Temple and Schur bounds for Fe₃Cu₂ as a 5-site fragment of the honeycomb lattice

Sites 1, 4, 5 are Fe³⁺ (s = 5/2); sites 2, 3 are Cu²⁺ (s = 1/2). H = Σ J Sᵢ·Sⱼ over 4 bonds (model values, cm⁻¹):
J = 24 on 2–4
J = 20 on 1–3
J = 16 on 3–5
J = 15 on 3–4
Bound E(S), the lowest energy of total spin S, and find the ground state's spin.

Bounds are rounded outwards (lower ones down, upper ones up), and the squared elements w and the terms of Schur's sum are rounded up. Errors and differences come from the printed numbers.

With S(…) summing spins, H is H₀ = 24 S₂·S₄ + 16 S(1,2,4,5)·S₃ plus V = 4 S₁·S₃ − 16 S₂·S₃ − S₃·S₄. If S(2,4), S(1,2,4) and S(1,2,4,5) have spins a, b and c, H₀ has Kambe's levels ε = 12 a(a+1) − 8 c(c+1) + 8 S(S+1) − 120. Piece by piece,
  4 S₁·S₃ ≥ −4×(1/2)×(5/2 + 1) = −7
  −16 S₂·S₃ ≥ −16×(1/2)×(1/2) = −4
  −S₃·S₄ ≥ −(1/2)×(5/2) = −1.25
So V ≥ −7 − 4 − 1.25 = −12.25.

By Weyl, a sector's nth level is at least its nth ε − 12.25; ρ is this bound for n = 2. Its first Kambe state has ⟨H⟩ = η ≥ E, where each bond of V adds J × projection factors × the dot product of the groups it joins. V's squared elements w to other states follow from 6j symbols, and only nonzero ones are listed. Temple gives E ≥ η − Σw/(ρ − η) if η < ρ. The Schur complement gives E ≥ L if L < ρ and Σ w/(ε − 12.25 − L) ≤ η − L.

S = 13/2, 8 multiplets: (a, b, c) = (2, 9/2, 7) at ε = −106, (3, 9/2, 7) at −34, (3, 11/2, 7) at −34, (2, 7/2, 6) at 6, …
  η = −106 + 4×(5/14)×(−4) − 16×(−1/21)×(−4) − 1×(1/3)×(−4) = −794/7, between −113.42858 and −113.42857, and ρ = −46.25.
  To (3, 9/2, 7) at −34: w = (−16 + 1)²×100/4851 < 4.6383
  To (3, 11/2, 7) at −34: w = (−16 + 1)²×25/3234 < 1.7394
  To (2, 7/2, 6) at 6: w = (6×4 − 16 + 7×1)²×25/1512 < 3.7203
  To (2, 9/2, 6) at 6: w = (15×4 + 2×16 − 14×1)²×25/21168 < 7.1854
  To (3, 7/2, 6) at 78: w = (−16 + 1)²×5/1512 < 0.74405
  To (3, 9/2, 6) at 78: w = (−16 + 1)²×625/232848 < 0.60394
  To (3, 11/2, 6) at 78: w = (−16 + 1)²×5/12936 < 0.086967
  Temple: E ≥ −113.42858 − 18.718357/67.17857 ≥ −113.708.
  Schur: L = −113.633 works, as 4.6383/67.383 + 1.7394/67.383 + 3.7203/107.383 + 7.1854/107.383 + 0.74405/179.383 + 0.60394/179.383 + 0.086967/179.383 ≤ 0.06884 + 0.02582 + 0.03465 + 0.06692 + 0.00415 + 0.00337 + 0.00049 = 0.20424 ≤ 0.20442.

S = 11/2, 12 multiplets: (a, b, c) = (2, 7/2, 6) at ε = −98, (2, 9/2, 6) at −98, (3, 7/2, 6) at −26, (3, 9/2, 6) at −26, …
  η = −98 + 4×(37/108)×(−7/2) − 16×(−13/324)×(−7/2) − 1×(91/324)×(−7/2), between −104.0602 and −104.0601. The lowest ε is degenerate, so Weyl's E ≥ −110.25 stands.

Diagonalization certifies −113.60352 ≤ E(13/2) ≤ −113.60351. Errors from that upper end, relative to η − E ≈ −113.42857 + 113.60351 = 0.17494, with Schur and Ritz keeping the lowest Kambe states exactly:
  Weyl: ≥ −118.25 (2656%)
  Temple: ≥ −113.708 (60%)
  1 state: ≥ −113.633 (17%), ≤ −113.42857 (100%)
  3 states: ≥ −113.619 (8.9%), ≤ −113.509 (54%)
  5 states: ≥ −113.60390 (0.22%), ≤ −113.5985 (2.9%)
Second-order perturbation theory, −113.42857 − 4.6383/72 − 1.7394/72 − 3.7203/112 − 7.1854/112 − 0.74405/184 − 0.60394/184 − 0.086967/184 ≈ −113.622, is too low by 11% of η − E.

For other spins Weyl gives E(9/2) ≥ −102.25 from (2, 5/2, 5), E(7/2) ≥ −94.25 from (2, 3/2, 4), E(5/2) ≥ −86.25 from (2, 1/2, 3), and no less for the rest. So S = 13/2 is lowest, by between −110.25 + 113.60351 = 3.35351 and −104.0601 + 113.60352 = 9.54342 cm⁻¹.